Entropy of the lattice gas with at most two particles to a bond on the simple cubic lattice

The infinite simple cubic lattice has a site at each integer (x,y,z). Bonds join sites that differ by (1,0,0), (0,1,0) or (0,0,1). Each site holds n = 0 to 2 particles, and cᵢⱼ is 1 if nᵢ + nⱼ > 2 and otherwise 0. The Boltzmann weight has a factor (1 − cᵢⱼ) for each bond. Z sums these weights on a box of N sites with free boundaries. Bound p = lim (ln Z)/N, the entropy per site.

Bounds are rounded outwards (lower ones down, upper ones up), and the gaps between them come from the printed numbers.

Give the states 0, 1, 2 independent probabilities (1/2, 1/2, 0) on every site, which breaks no exclusion. No state has an entropy above p, so p ≥ 0.6931.

Order the sites by z, then y, then x, and write the weight as a product of one factor W per site, which depends on that site and on a few earlier ones, its shield. Summing over the last site turns its W into a number R(shield), and so on backwards, so each site multiplies Z by between min R and max R. Moving a positive factor from some sites in one W to their translates in another leaves p unchanged, and can make R more even. Site 0 is the origin, and its shield is the first k of 1, 2, … = (−1,0,0), (0,−1,0), (0,0,−1), (1,−1,0), (0,1,−1), (1,0,−1), (1,1,−1), (2,−1,0), (0,2,−1), (−1,1,−1), (2,0,−1). States that break an exclusion within the shield cannot occur, and are left out.

With nothing moved, only the sites that interact with site 0 matter.
W = (1 − c₀₁)(1 − c₀₂)(1 − c₀₃), so R(000) = 3, R(001) = R(010) = R(011) = R(100) = R(101) = R(110) = R(111) = 2, and otherwise R = 1.
Hence 1 ≤ e^p ≤ 3, and 0.000 ≤ p ≤ 1.099.

At k = 3, move factors from 1 to 0; 2 to 0 and 3 to 0.
W = (1 − c₀₁)(1 − c₀₂)(1 − c₀₃) · (7/8)^(n₀ − n₁) · (13/14)^(2n₀² − n₂² − n₃²). The 27 sums run from R(200) = 1.306 to R(222) = 2.363.
Hence, rounding outwards, 1.306 ≤ e^p ≤ 2.363, and 0.266 ≤ p ≤ 0.860.

At k = 4, move factors from 1 to 0; 2 to 0; 3 to 0 and 1,2 to 0,4.
With the exclusion already obeyed on 2–4, W = (1 − c₀₁)(1 − c₀₂)(1 − c₀₃) · (9/10)^(3n₀² − n₁² − n₂² − n₃²) · (7/6)^(n₀n₄ − n₁n₂) · (9/11)^(c₀₄ − c₁₂). The 54 sums run from R(1200) = 1.521 to R(2220) = 2.336.
Hence, rounding outwards, 1.520 ≤ e^p ≤ 2.336, and 0.418 ≤ p ≤ 0.849.

Next, arbitrary moved factors are optimized for each side separately, the lower one by a local search. The upper bound is then the Markov entropy decomposition, which replaces the entropy per site by that of a site given its shield. Gaps are relative to Δ ≈ 0.704, the midpoint of the best bounds.
k | shield states | p ≥ | p ≤ | gap/Δ | time
3 | 27 | 0.693 | 0.810 | 17% | 0.2 s
4 | 54 | 0.693 | 0.735 | 6.0% | 0.4 s
5 | 108 | 0.693 | 0.734 | 5.8% | 0.4 s
6 | 252 | 0.7009 | 0.7066 | 0.81% | 0.5 s
7 | 468 | 0.7009 | 0.7064 | 0.78% | 0.9 s
8 | 1,092 | 0.7009 | 0.7064 | 0.78% | 1 s
9 | 2,646 | 0.7009 | 0.7064 | 0.78% | 3 s
10 | 6,930 | 0.7009 | 0.7064 | 0.78% | 6 s
11 | 17,388 | 0.7009 | 0.7062 | 0.75% | 12 s

Adding (1,0,−1) at k = 6 divides the gap by 7.2, while adding (2,−1,0) at k = 8 doesn't change it to the digits shown. The table's lower bounds first beat the product state's at k = 6. The Bethe approximation, 0.7018, is not excluded by the bounds. At k = 7, the upper bound is 1.099 with nothing moved, 0.8096 with one-site factors, 0.7191 with pairs, 0.7065 with triples and 0.7064 with four-site factors, as with all factors.

The local distribution that attains the k = 11 upper bound has, uncertified, ⟨nᵢ⟩ = 0.489, against 0.500 in the product state. With an added weight w^(nᵢ) for each site, the bounds on p are these.
w | product state ≥ | k = 7 ≥ | k = 7 ≤
4/5 | 0.587 | 0.587 | 0.604
7/8 | 0.628 | 0.628 | 0.644
10/11 | 0.646 | 0.646 | 0.661
1 | 0.693 | 0.7009 | 0.7064
11/10 | 0.741 | 0.741 | 0.755
8/7 | 0.761 | 0.762 | 0.774
5/4 | 0.810 | 0.810 | 0.822